Free energy of a mixed-spin Heisenberg cluster of five sites

Quantum spins a, c, d, e of size 5/2 and b of size 1 have H = ΣJ S·S′ = a·b + b·d + b·e + c·d + c·e. With ħ and Boltzmann's constant 1, bound F = −T ln Z at T = 5.

Bounds are rounded outwards (lower ones down, upper ones up), and the gaps between them come from the printed numbers.

There are 6⁴ × 3 = 3888 states. With X = S(S + 1) = 35/4 and 2, the means mₙ of Hⁿ over them are m₁ = 0, m₂ = ΣJ²XX′/3 = (3×2×(35/4) + 2×(35/4)²)/3 = 1645/24 and, with no triangles, m₃ = −ΣJ³XX′/6 = −(3×2×(35/4) + 2×(35/4)²)/6 = −1645/48. Exact integer traces give the next ones as 3770305/288, −36912505/1728, 12573112475/3456.

Adding angular momenta, b·(a + d + e) ≥ −17/2 and c·(d + e) ≥ −15, so H ≥ −47/2. Parallel spins give the ceiling 20.

Z/3888 is the mean over the spectrum of φ(x) = exp(−(1/5)x), whose derivatives alternate in sign. A Gauss, Radau or Lobatto rule replaces the spectrum by a few weighted nodes with the same first K moments. It fixes none, one or both of those two ends as nodes, and the others are the roots of an orthogonal polynomial. By Hermite's remainder it overestimates Z if it has a node at −47/2, and otherwise underestimates it.
K = 2: Radau gives (35/317) φ(−47/2) + (282/317) φ(35/12) ≈ 12.139 + 0.496, so F ≥ −54.011.
   Radau gives 0.8537 φ(−329/96) + (329/2249) φ(20) ≈ 1.694 + 0.003, so F ≤ −43.972.
K = 3: Lobatto gives 0.0582995 φ(−47/2) + 0.85139 φ(−21/41) + 0.09031 φ(20) ≈ 6.40987 + 0.94323 + 0.00165, so F ≥ −51.305.
   Gauss, from the roots of 24x² + 12x − 1645, gives 0.4849 φ((−3 − √9879)/12) + 0.5151 φ((−3 + √9879)/12) ≈ 2.672 + 0.103, so F ≤ −46.431.
K = 4: Radau, from the roots of 33981x² − 189783x − 1726025, gives 0.02805 φ(−47/2) + 0.6202 φ(−4.862) + 0.3517 φ(10.45) ≈ 3.084 + 1.640 + 0.044, so F ≥ −49.138.
   Radau, from the roots of 462198x² + 3539475x − 20341741, gives 0.300912 φ(−11.4887) + 0.6509 φ(3.831) + 0.04818 φ(20) ≈ 2.9946 + 0.3025 + 0.0009, so F ≤ −47.294.
K = 5: Lobatto, from the roots of x² + 1.6046x − 47.111, gives 0.017356 φ(−47/2) + 0.43954 φ(−7.7128) + 0.5085 φ(6.108) + 0.03459 φ(20) ≈ 1.9082 + 2.0555 + 0.1499 + 0.0006, so F ≥ −48.401.
   Gauss, from the roots of x³ + 1.48835x² − 190.254x − 67.7430, gives 0.164605 φ(−14.3860) + 0.63957 φ(−0.35531) + 0.19582 φ(13.253) ≈ 2.9241 + 0.6867 + 0.0138, so F ≤ −47.766.
K = 6: Radau, from the roots of x³ − 6.63630x² − 144.878x + 344.939, gives 0.011184 φ(−47/2) + 0.28328 φ(−10.428) + 0.5751 φ(2.230) + 0.1304 φ(14.83) ≈ 1.230 + 2.280 + 0.368 + 0.007, so F ≥ −48.114.
   Radau, from the roots of x³ + 11.1382x² − 116.357x − 492.440, gives 0.098409 φ(−16.402) + 0.5360 φ(−3.447) + 0.3410 φ(8.710) + 0.024567 φ(20) ≈ 2.616 + 1.068 + 0.060 + 0.0004, so F ≤ −47.929.

Twenty traces took 10 s. Gaps are relative to −T ln 3888 − F, which is 6.68 at the last row's midpoint, and K = 11 is skipped.
K | F ≥ | F ≤ | gap
6 | −48.114 | −47.929 | 2.8%
7 | −48.036 | −47.986 | 0.75%
8 | −48.016 | −48.003 | 0.19%
9 | −48.0104 | −48.0078 | 0.039%
10 | −48.00935 | −48.00886 | 0.0073%
12 | −48.009111 | −48.009096 | 0.00022%
13 | −48.0091045 | −48.0091023 | 3.3×10⁻⁵%
For the lower bound at K = 6, the bond-by-bond floor −28 gives −48.223, and the floor −23.31 from a certified diagonalization gives −48.110.

The susceptibility has χT = tr M²e^(−H/T)/Z, with M = ΣSᶻ. The same rules bound that trace, on the spectrum weighted by M², and it is divided by the opposite bound on Z. The mean of M² over all states is ΣX/3 = 37/3, that of M²H is (2/9)ΣJXX′ = 1645/36, and higher powers of H give 149065/144, 2475515/288, 1125411035/5184. With K = 12:
T | F ≥ | F ≤ | χT ≥ | χT ≤
20 | −167.036 | −167.035 | 10.289 | 10.290
10 | −86.096 | −86.095 | 8.722 | 8.723
5 | −48.010 | −48.009 | 6.810 | 6.811
5/2 | −32.247 | −32.240 | 5.72 | 5.77
5/4 | −26.79 | −26.57 | 4.78 | 7.15